Two strictly correlated electrons in a power-law dot with an exponential core

In the continuous plane, two electrons have a density ρ that is the sum of a part ∝ exp(−2r), holding 0.8, and a part ∝ (1 + r²/100)⁻⁵, holding 1.2. Pairs at distance d repel with w = 1/d − 1/√(d² + 4). V is the least mean repulsion of any plan, a joint distribution of the two positions with density ρ.

Bounds on the repulsion are rounded outwards (lower ones down, upper ones up). Gaps come from the printed numbers.

The distance is at most r₁ + r₂, with equality on opposite sides of the centre. Its mean is therefore at most ∫rρ ≈ 0.8·1 + 1.2·4.909 ≈ 6.691, and as w is falling and convex, V ≥ w(∫rρ) ≥ 0.00626. Convexity also makes it best to match small radii with large ones, since swapping partners brings two distances closer together whenever one pair has both larger radii. With N(r) the mean number within r, the optimal plan has N(r₁) = t and N(r₂) = 2 − t, for t uniform in (0, 1). The two radii meet at r = 2.39.

To bound its energy, cut t into K equal slices. Since w is convex, a pair's mean repulsion in a slice is at least w at its mean distance (Jensen), and at most the chord of w there, drawn across all distances that the positions' ranges allow (w at the least, if they are unbounded). For K = 5, with the chords from unrounded radii:
t | inner radius | outer radius | mean distance | repulsion ≥ | ≤
0 to 0.2 | 0 to 0.463 | 7.52 to ∞ | 0.2849 + 10.08 | 0.00174 | 0.00448
0.2 to 0.4 | 0.463 to 0.783 | 5.62 to 7.52 | 0.621 + 6.48 | 0.00527 | 0.00599
0.4 to 0.6 | 0.783 to 1.16 | 4.36 to 5.62 | 0.9623 + 4.963 | 0.00886 | 0.00979
0.6 to 0.8 | 1.16 to 1.66 | 3.31 to 4.36 | 1.395 + 3.822 | 0.01270 | 0.01420
0.8 to 1 | 1.66 to 2.39 | 2.39 to 3.31 | 2.007 + 2.837 | 0.01562 | 0.01799

Averaging over the slices, with the last upper bound standing for V in gap/V:
K | V ≥ | V ≤ | gap/V | time
1 | 0.00626 | 0.09764 | 1018% | <0.01 s
2 | 0.00825 | 0.01997 | 131% | <0.01 s
5 | 0.008838 | 0.010490 | 18% | 0.01 s
20 | 0.008968 | 0.009081 | 1.3% | 0.04 s
100 | 0.0089792 | 0.0089851 | 0.066% | 0.2 s
500 | 0.00897998 | 0.00898036 | 0.0042% | 0.8 s

The dual certificate is the Kantorovich potential u, with u′(r) = w′(r + f), where f is the partner's radius, and u(∞) = 0. Then u(r₁) + u(r₂) − w(d) is greatest on the plan, where it equals 0.04155, so V = ∫ρu − 0.04155. Uncertified values:
r | N(r) | f | w(r + f) | u(r) | u(f)
0.082 | 0.010 | 15.2 | 0.00055 | 0.04155 | 0.00056
0.2 | 0.051 | 10.96 | 0.00141 | 0.04152 | 0.00144
0.38 | 0.148 | 8.28 | 0.00296 | 0.04140 | 0.00311
0.62 | 0.300 | 6.43896 | 0.00537 | 0.04102 | 0.00589
0.87 | 0.451 | 5.267 | 0.00802 | 0.04029 | 0.00928
1.2 | 0.620 | 4.246 | 0.01126 | 0.03871 | 0.01410
1.5 | 0.743 | 3.595 | 0.01357 | 0.03670 | 0.01842
2 | 0.901 | 2.827 | 0.01578 | 0.03251 | 0.02482
2.6 | 1.049 | 2.19 | 0.01612 | 0.02691 | 0.03076
3.8 | 1.297 | 1.396 | 0.01285 | 0.01694 | 0.03746
5.6 | 1.597 | 0.788 | 0.00715 | 0.00813 | 0.04057
8.3 | 1.853 | 0.378 | 0.00294 | 0.00309 | 0.04140